Handy–Bessis bounds for a linear rotor in the potential 40 cos²θ + 3 cos⁴θ, with M = 1

A linear rigid rotor at an angle θ to a field has H = J² + V, with V = 40 cos²θ + 3 cos⁴θ, in units of its rotational constant. Its angular momentum about the field is M = 1, and J is not truncated. Bound the lowest level of this sector, E₀.

Bounds, including derived ones, are rounded outwards (lower ones down, upper ones up). Widths and widening factors come from the printed numbers.

Let z = cos θ, with a prime for d/dz. The lowest state has no node, so μₜ = ∫zᵗ Gψ dz, with G = (1 − z²)^(1/2), are the moments of a positive measure. For a test function Gh, (H − E)Gh = GR with
  R = (z² − 1)h″ + 4zh′ + (3z⁴ + 40z² + 2 − E)h.
At E = E₀, ∫GRψ dz = 0. Taking h = zᵗ for even t gives
  3μₜ₊₄ + 40μₜ₊₂ + [(t + 1)(t + 2) − E]μₜ − t(t − 1)μₜ₋₂ = 0
With μ₀ = 1, in terms of E and μ₂,
  μ₄ = (−2 + E − 40μ₂)/3
  μ₆ = (86 − 40E + 1564μ₂ + 3Eμ₂)/9
  μ₈ = (−3260 + 1504E + 3E² − 58852μ₂ − 240Eμ₂)/27
  μ₁₀ = (115412 − 52912E − 240E² + 2080528μ₂ + 13788Eμ₂ + 9E²μ₂)/81
  μ₁₂ = (−3692936 + 1680460E + 13302E² + 9E³ − 66542824μ₂ − 661764Eμ₂ − 1080E²μ₂)/243

Their Hankel matrix must be positive, also when weighted by 1 − z². For instance,
  μ₄ − μ₂² = (−2 + E − 40μ₂ − 3μ₂²)/3 ≥ 0
  μ₂μ₆ − μ₄² = (−4 + 4E − E² − 74μ₂ + 40Eμ₂ − 36μ₂² + 3Eμ₂²)/9 ≥ 0
Where that fails, some h has R > 0, which the integral above forbids at E₀. At E = 3.4,
  h = −z² + 1.3
  h′ = −2z
  h″ = −2
  R = −3z⁶ − 36.1z⁴ + 43.4z² + 0.18
R is positive for −1 < z < 1, with minimum 0.18 at z = 0. As h > 0 too, the local energy E + R/h exceeds E, and E₀ > 3.4 (Barta).
At E = 6.6,
  h = −z⁶ + 2.8z⁴ − 3z² + 1.303
  h′ = −6z⁵ + 11.2z³ − 6z
  h″ = −30z⁴ + 33.6z² − 6
  R = −3z¹⁰ − 31.6z⁸ + 53.6z⁶ − 20.571z⁴ + 2.32z² + 0.0062
R is positive for −1 < z < 1, with minimum 0.0062 at z = 0. Also h > 0, so E₀ > 6.6.
At E = 12,
  h = z² − 0.5
  h′ = 2z
  h″ = 2
  R = 3z⁶ + 38.5z⁴ − 20z² + 3
R is positive for −1 < z < 1, with minimum 0.45 at z ≈ ±0.502. Here h changes sign at z ≈ ±0.707. Kept only where h < 0, so that hR < 0, the test function is a trial state of energy below E, so E₀ < 12.
At E = 6.76,
  h = z⁶ − 2.4z⁴ + 2.56z² − 1.084
  h′ = 6z⁵ − 9.6z³ + 5.12z
  h″ = 30z⁴ − 28.8z² + 5.12
  R = 3z¹⁰ + 32.8z⁸ − 39.08z⁶ + 13.372z⁴ − 1.1456z² + 0.03984
R is positive for −1 < z < 1, with minimum 0.011 at z ≈ ±0.236. Here h changes sign at z ≈ ±0.945, so E₀ < 6.76.
The table has the best bounds found as more moments are used, each with an exactly checked h. Diagonalization guides the search for E. The interval's width is relative to the first excitation energy in this sector, E₁ − E₀ ≈ 12.0.

moments up to | largest parity block | E₀ | width | seconds
z⁴ | 2 | [1.9, 45.1] | 3.6 | 0.04
z⁶ | 2 | [3.6, 10.2] | 0.55 | 0.04
z⁸ | 3 | [6.31, 7.6] | 0.11 | 0.04
z¹⁰ | 3 | [6.61, 6.739] | 0.011 | 0.04
z¹² | 4 | [6.6897, 6.699] | 7.8×10⁻⁴ | 0.04
z¹⁴ | 4 | [6.69275, 6.69316] | 3.4×10⁻⁵ | 0.05
z¹⁶ | 5 | [6.6929989, 6.693010] | 9.3×10⁻⁷ | 0.05
z²⁰ | 6 | [6.6930031, 6.6930032] | 8.3×10⁻⁹ | 0.07

With moments up to z¹⁰: leaving out the matrix weighted by 1 − z² widens the interval to [6.31, 6.739], by a factor of 3.3.

E₀ is concave in the coefficient of z² in V, with slope ⟨z²⟩. The same method gives E₀ ≥ 6.458812 at 37 and E₀ ≥ 6.919287 at 43. The chords to E₀ ≤ 6.6930032 at 40 put ⟨z²⟩ in [0.0754, 0.0781], and diagonalization gives 0.0767.

Perturbation theory about the free rotor multiplies its lowest state by 1 + h₁ + h₂ + …, with
  h₁ = (−578z² − 15z⁴)/140
  h₂ = (547716096z² + 842297100z⁴ + 42448700z⁶ + 496125z⁸)/135828000
Its partial sums, of the terms as rounded, compare with the best bounds on E₀ as follows.

order | energy term | sum | (sum − nearer bound)/(E₁ − E₀)
0 and 1 | 359/35 ≈ 10.26 | 10.26 | 0.30
2 | ≈ −8.06 | 2.20 | −0.37
3 | ≈ 9.27 | 11.47 | 0.40
4 | ≈ −7.14 | 4.33 | −0.20
5 | ≈ −1.96 | 2.37 | −0.36
6 | ≈ 18.17 | 20.54 | 1.2

Let E* be the lowest level for M = 2. With test functions (1 − z²) h,
  R = (z² − 1)h″ + 6zh′ + (3z⁴ + 40z² + 6 − E)h
  3μₜ₊₄ + 40μₜ₊₂ + [(t + 2)(t + 3) − E]μₜ − t(t − 1)μₜ₋₂ = 0
  μ₄ = (−6 + E − 40μ₂)/3
  μ₆ = (246 − 40E + 1540μ₂ + 3Eμ₂)/9
  μ₈ = (−9084 + 1456E + 3E² − 56452μ₂ − 240Eμ₂)/27
At E = 9.7,
  h = z⁴ − 1.4z² + 0.74
  h′ = 4z³ − 2.8z
  h″ = 12z² − 2.8
  R = 3z⁸ + 35.8z⁶ − 21.48z⁴ + 3.18z² + 0.062
R is positive for −1 < z < 1, with minimum 0.062 at z = 0. Also h > 0, so E* > 9.7.
At E = 10.7,
  h = −z⁴ + 2z² − 0.9
  h′ = −4z³ + 4z
  h″ = −12z² + 4
  R = −3z⁸ − 34z⁶ + 46z⁴ − 5.4z² + 0.23
R is positive for −1 < z < 1, with minimum 0.064 at z ≈ ±0.251. Here h changes sign at z ≈ ±0.827, so E* < 10.7.
Moments up to z²⁰ put E* in [9.9890313, 9.9890314], and E* − E₀ in [3.2960281, 3.2960283].